Two proposed lower bounds for three attracting masses, 3, 7 and 9

In the 3D continuum (ħ = 1), three particles with masses 3, 7 and 9 have
H = p₁²/6 + p₂²/14 + p₃²/18 − 3/r₁₂ − 5/r₁₃ − 2/r₂₃.
E is the bottom of the spectrum at zero total momentum.
Test these claims.
(a) Replace each −g/r by its tangent in r², −3g/(2d) + gr²/(2d³), with g/d³ = 20mᵢmⱼ. All six modes then have frequency √380, so E ≥ 3√380 − 1.5·(3780^(1/3) + 13500^(1/3) + 5040^(1/3)).
(b) Give the pairs 10/19, 12/19 and 16/19 of their own relative kinetic energy, which divides their ground states by those numbers: E ≥ −9.45/(10/19) − (225/8)/(12/19) − (63/8)/(16/19).

Final and intermediate bounds are rounded outwards (lower ones down, upper ones up) unless marked otherwise, with their coefficients rounded in the safe direction. Gaps come from the printed bounds.

1. A trial state. Any state's mean energy bounds E from above. Put r₁₂ = x + y, r₁₃ = x + z, r₂₃ = y + z, with volume r₁₂r₁₃r₂₃ dx dy dz. For the weight exp(−αx − βy − γz), let Π = αβγ. In units of 1/Π³, the overlap (the integral of 1) is 2(α + β + γ)(αβ + αγ + βγ) − 4Π, and the integral of 1/r₁₂ is 2α²β² + (α + β + γ)Π. By parts, ψ = e^(−F) has ⟨p²⟩ = ⟨∇²F⟩/2. Take ψ = exp(−r₁₂ − 3r₁₃/2 − 3r₂₃/2).
ψ² has (α, β, γ) = (5, 5, 6), Π = 150 and overlap 2·16·85 − 4·150 = 2120. 1/r₁₂ gives 2·25² + 2400 = 3650, 1/r₁₃ gives 2·30² + 2400 = 4200 and 1/r₂₃ gives 2·30² + 2400 = 4200.
Then p₁² gives 3650 + (3/2)·4200 = 9950, p₂² gives 3650 + (3/2)·4200 = 9950 and p₃² gives (3/2)·4200 + (3/2)·4200 = 12600. The kinetic energy is (1/6)·9950 + (1/14)·9950 + (1/18)·12600 = 64450/21 and the net attraction is 3·3650 + 5·4200 + 2·4200 = 40350.
Multiplying the exponents by λ gives ⟨H⟩ ≤ 1.4477λ² − 19.033λ. At λ ≈ 6.574, E ≤ −19.033²/(4·1.4477) ≤ −62.55.

2. A bound that holds. Each of these momenta is conjugate to its pair's separation, and is squared using p₁ + p₂ + p₃ = 0:
k₁₂ = p₁/2 − p₂/2, k₁₂² = p₁²/2 + p₂²/2 − p₃²/4
k₁₃ = 2p₁/3 − p₃/3, k₁₃² = 2p₁²/3 − 2p₂²/9 + p₃²/3
k₂₃ = 2p₂/3 − p₃/3, k₂₃² = −2p₁²/9 + 2p₂²/3 + p₃²/3
The kinetic energy is at least 31k₁₂²/252 + 41k₁₃²/224 + 17k₂₃²/224, term by term:
p₁²: (1/2)(31/252) + (2/3)(41/224) − (2/9)(17/224) = 1/6
p₂²: (1/2)(31/252) − (2/9)(41/224) + (2/3)(17/224) = 1/14
p₃²: −(1/4)(31/252) + (1/3)(41/224) + (1/3)(17/224) = 1/18
As ak² − g/r ≥ −g²/(4a), E ≥ −(9/(31/252) + 25/(41/224) + 4/(17/224))/4 ≥ −65.62.

3. The claims.
(a) comes to −26.32 (rounded down), and is false: the trial state lies at least 36.23 below it. −1/r is concave in r², so its tangents lie above it, and the number is an upper bound.
(b) comes to −71.84 (rounded down), and is sound. At zero total momentum the pairs' kinetic energies add up to the total with the weights (mᵢ + mⱼ)/19, which are 10/19, 12/19 and 16/19.

Result: −65.62 ≤ E ≤ −62.55. Relative to the trial state's total binding, 62.55, the gaps are 4.9% (shared kinetic energy) and 14.9% (claim (b)).